Josephson array at offset charge 1/3 on the square lattice: moment bootstrap

On the infinite square lattice, each site has a phase θ and an integer charge n = −i∂/∂θ. A site has 4 neighbours. With ν = n − 1/3 and θ_ij = θ_i − θ_j,
H = ½ Σ ν_i² − 0.1 Σ_⟨ij⟩ cos θ_ij.
Bound the ground-state energy per site, e.

Bounds and proved ranges are rounded outwards (lower ends down, upper ends up). Gaps come from the rounded bounds.

A first lower bound is an uncertainty relation. Let C + iS = 0.1 Σ_j exp i(θ − θ_j) around a site, so that C² + S² ≤ 0.16. For A = ν − i(3/4)S, A†A ≥ 0 reads ν² ≥ ¾C − (9/16)S². A site's energy is at least ½ν² − ½C ≥ (9/32)C² − (1/8)C − 0.045, so e ≥ −53/900. Using instead ν² ≥ 1/9 and C ≤ 0.4 gives −13/90.

Trial states give the upper bounds 0.0481 from a mean-field product with ⟨n⟩ = 0.15 and |⟨exp iθ⟩| = 0.46; 0.0450 from a product of clusters of 4 sites.

The bootstrap works with the moments of a large periodic lattice's ground state, which stays a ground state when averaged over the space group, complex conjugation and the global phase. Let 1 be a neighbour of site 0, with a prime for another such neighbour, and average over the choices. Products are Weyl-ordered. Then
e = ½⟨ν²⟩ − 0.2⟨cos(θ₀ − θ₁)⟩.
Minimizing this under constraints that the ground state obeys gives a lower bound. For any operators O, the matrix ⟨O†O′⟩ is positive (positivity), and ⟨[H, O]⟩ = 0 (stationarity). As no O can lower the energy, the matrix G(O, O′) = ½⟨O†[H, O′] + O′†[H, O]⟩ is positive too (stability). For example,
⟨[H, ν₀ exp i(θ₀ − θ₁)]⟩ = −0.05 − 0.15⟨cos(θ₁ − θ₁′)⟩ − ⟨ν₀ν₁ cos(θ₀ − θ₁)⟩ + ⟨ν₀² cos(θ₀ − θ₁)⟩ + 0.05⟨cos(2θ₀ − 2θ₁)⟩ + 0.15⟨cos(2θ₀ − θ₁ − θ₁′)⟩ = 0
G(exp(iθ), exp(iθ)) = 1/2 + ⟨ν⟩
G(exp(−iθ), exp(−iθ)) = 1/2 − ⟨ν⟩
G(exp i(θ₀ − θ₁), exp i(θ₀ − θ₁)) = 1

The first rung is positivity for the operators 1, ν₀, and ν_j and exp ±iθ_0j for the 4 neighbours j of site 0. Later rungs add stationarity and stability, which grow with the moments in use, and these groups of operators (not counting any that the first rung has):
phases (25 operators): exp iθ within three steps
far (32 operators): ν and exp iθ_ij on bonds with an end within one step
two-step (28 operators): exp iθ_ik for two-step paths ijk that contain site 0
doubles (44 operators): exp 2iθ_ij on bonds at site 0, and exp ±i(θ_ji + θ_jk) for paths ijk that contain site 0
kicks (52 operators): exp iθ_i times 1, ν_i, ν_j or exp iθ_ij, and adjoints, on the same bonds
currents (16 operators): ν_i exp ±iθ_ij there
integers: ⟨O†N(N − 1)O′⟩ is positive for phase factors O, as N = n₀ or n₀ + n_j is a whole number
Each dual certificate is checked in interval arithmetic. Its residual is controlled by a priori bounds from ⟨ν²⟩ ≤ 0.52, which holds because e is at most the energy of n = 0.

Each row keeps the earlier constraints. Where there was a choice, the first column shows the gap that each candidate would leave, and the best was taken. Gaps to 0.0450 are relative to the best trial state's gain over the state n = 0, which is 1/18 − 0.0450 ≈ 0.0106.
gap if added | added | moments | largest matrix | e ≥ | gap | seconds (other candidates excluded)
– | first rung | 14 | 14 | −0.0423 | 824% | 0.01
phases 824%, far 792%, two-step 701%, doubles 677%, kicks 592%, currents 594%, integers 513%, stationarity 824%, stability 824% | integers | 61 | 14 | −0.0094 | 513% | 0.03
phases 491%, far 481%, two-step 394%, doubles 399%, kicks 204%, currents 200%, stationarity 428%, stability 513% | currents | 67 | 30 | 0.0238 | 200% | 0.04
phases 188%, far 179%, two-step 150%, doubles 183%, kicks 188%, stationarity 188%, stability 200% | two-step | 215 | 58 | 0.0291 | 150% | 0.1
phases 150%, far 144%, doubles 143%, kicks 150%, stationarity 146%, stability 150% | doubles | 352 | 102 | 0.0298 | 143% | 0.4
phases 143%, far 137%, kicks 143%, stationarity 127%, stability 143% | stationarity | 352 | 102 | 0.0315 | 127% | 0.5
phases 127%, far 119%, kicks 127%, stability 127% | far | 479 | 134 | 0.0324 | 119% | 0.9
phases 119%, kicks 119%, stability 119% | phases | 486 | 134 | 0.0324 | 119% | 1
kicks 119%, stability 119% | kicks | 501 | 134 | 0.0324 | 119% | 1
– | stability | 572 | 134 | 0.0324 | 119% | 1
The last rung has 39 stationarity equations. Its gap is 542% without integers, 164% without currents, 139% without two-step, 137% without stationarity, 132% without doubles, 127% without far and still 119% without any one of kicks, stability or phases.

Some optimal moments of the first and last rungs follow. They are uncertified, and quantities at an optimum use their unrounded values. Extremizing a moment on the last rung, with the energy held below the best trial state's, proves a range for it. A dash marks a first-rung moment that isn't in e.
moment | first rung | last rung | proved range
⟨ν⟩ | – | −0.17 | −0.34 to 0.06
⟨ν²⟩ | 0.06 | 0.19 | 0.12 to 0.27
⟨cos(θ₀ − θ₁)⟩ | 0.37 | 0.31 | 0.09 to 0.45
⟨ν₀ν₁⟩ | – | 0.004 | −0.12 to 0.11
⟨cos(2θ₀ − 2θ₁)⟩ | – | 0.01 | −0.06 to 0.07
The bounds leave open whether the mean charge ⟨n⟩ = ⟨ν⟩ + 1/3 is exactly 0. In all, 0.0324 ≤ e ≤ 0.0450.

With integers, currents, two-step, doubles and stationarity added, at other Josephson couplings:
factor | e ≥ | trial state's e | ⟨ν⟩
1/4 | 0.054918 | 0.054933 | −0.33337 to −0.33308
1/2 | 0.05279 | 0.05308 | −0.334 to −0.320
2 | −0.058 | −0.026 | −0.31 to 0.24
4 | −0.288 | −0.232 | −0.34 to 0.33